The magnetization curve of a spin-½ Heisenberg strip with three sites, ten squares and six hexagons per cell

Each cell n ∈ ℤ has spins aₙ, bₙ and cₙ of length ½ (ħ = 1), and

H = H₀ − h Sᶻ_total, with H₀ = Σₙ [aₙ·bₙ + bₙ·cₙ₊₁ + aₙ·cₙ + aₙ·aₙ₊₁ + cₙ·cₙ₊₁ + bₙ·bₙ₊₁ + cₙ·aₙ₊₂].

Bound M, the ground state's Sᶻ per cell, for h ≥ 0.

Bounds on energies, M and h are rounded outwards (lower ones down, upper ones up). Widths come from the printed bounds.

Let e(h) be the ground-state energy per cell. At h = 3.2, the translates of

K = a₂·b₂ + b₁·c₂ + a₂·c₂ + a₂·a₃ + c₁·c₂ + b₁·b₂ + c₁·a₃ − 1.8 aᶻ₂ − 1.4 aᶻ₃ − 1.6 bᶻ₁ − 1.6 bᶻ₂ − 1.4 cᶻ₁ − 1.8 cᶻ₂

add up to H. The lowest sectors of K begin at −3.139 for total Sᶻ = 0 (20 states), −3.890 for 1 (15), −3.869 for 2 (6) and −3.05 for 3 (1). So e(3.2) ≥ −3.890.

Below, L ≤ e comes in the same way from clusters of up to ten spins, with the best added operator that cancels between translates. These are separate certificates, which are not printed, and L(3.2) = −3.684 improves on the bound from K. A matrix-product state with ⟨H₀⟩ ≤ ε and magnetization m (both rounded safely) gives e ≤ U = ε − hm, rounded up. Reversing all spins shows that M ≥ 0 for h > 0. A ground state at h is a trial state at h′, so (h′ − h)M ≤ U(h) − L(h′), and the best h′ on each side gives the last column. A cluster certificate proves M = 1.5 for h > 4.781.

h | ε | m | U | L | proved M
0 | −2.2969 | 0 | −2.2969 | −2.432 | within ±0.21
0.4 | −2.2827 | 0.0639 | −2.3082 | −2.435 | 0 to 0.29
0.8 | −2.2222 | 0.1636 | −2.353 | −2.459 | 0 to 0.40
1.2 | −2.111 | 0.2746 | −2.4405 | −2.54 | 0.007 to 0.51
1.6 | −1.9484 | 0.3906 | −2.5733 | −2.672 | 0.14 to 0.64
2 | −1.7317 | 0.5109 | −2.7535 | −2.848 | 0.26 to 0.75
2.4 | −1.4587 | 0.635 | −2.9827 | −3.08 | 0.38 to 0.88
2.8 | −1.1287 | 0.7619 | −3.262 | −3.349 | 0.51 to 0.99
3.2 | −0.7404 | 0.8913 | −3.5925 | −3.684 | 0.64 to 1.11
3.6 | −0.2899 | 1.0237 | −3.9752 | −4.051 | 0.78 to 1.23
4 | 0.2178 | 1.1574 | −4.4118 | −4.48 | 0.90 to 1.30
4.4 | 0.7717 | 1.2892 | −4.9007 | −4.962 | 1.06 to 1.38
4.8 | 1.75 | 1.5 | −5.45 | −5.45 | 1.5

The trial magnetization rises at every step of this grid until it saturates.

At h = 2.4, the rows 1.6 and 3.2 give (−2.672 + 2.9827)/0.8 ≤ M ≤ (−2.9827 + 3.684)/0.8. That interval depends on the cluster (a run of sites in the order a₁, b₁, c₁, a₂, …) as follows. The row b₁…a₃ beats the −3.890 of K on the same cluster, because K has only simple weights and no other added operator.

best of up to three clusters of each length, by the sum of both L | L(1.6) | L(3.2) | M(2.4) | width, as a part of saturation | time
b₁…a₃ | −3.089 | −3.875 | 0 to 1.12 | 75% | 0.1 s
a₁…a₃ | −2.944 | −3.812 | 0.04 to 1.04 | 67% | 0.2 s
c₁…a₄ | −2.812 | −3.76 | 0.21 to 0.98 | 51% | 0.4 s
b₁…a₄ | −2.708 | −3.726 | 0.34 to 0.93 | 39% | 1 s
first table (up to 10 spins) | −2.672 | −3.684 | 0.38 to 0.88 | 33% | 9 s

The rounded table can't prove an exactly flat plateau, but it limits how wide one can be. A state of magnetization M has ⟨H₀⟩ ≥ L + hM for every row of the first table. To be a ground state it must lie at or below every trial energy, which is possible only between the fields listed here for chosen values of M.

M | ⟨H₀⟩ ≥ | lowest h | highest h
0 | −2.432 | 0 | (−2.111 + 2.432)/0.2746 ≤ 1.17
1/2 | −1.848 | (−1.848 + 2.111)/(0.5 − 0.2746) ≥ 1.16 | (−1.1287 + 1.848)/(0.7619 − 0.5) ≤ 2.75
1 | −0.451 | (−0.451 + 1.1287)/(1 − 0.7619) ≥ 2.84 | (0.7717 + 0.451)/(1.2892 − 1) ≤ 4.23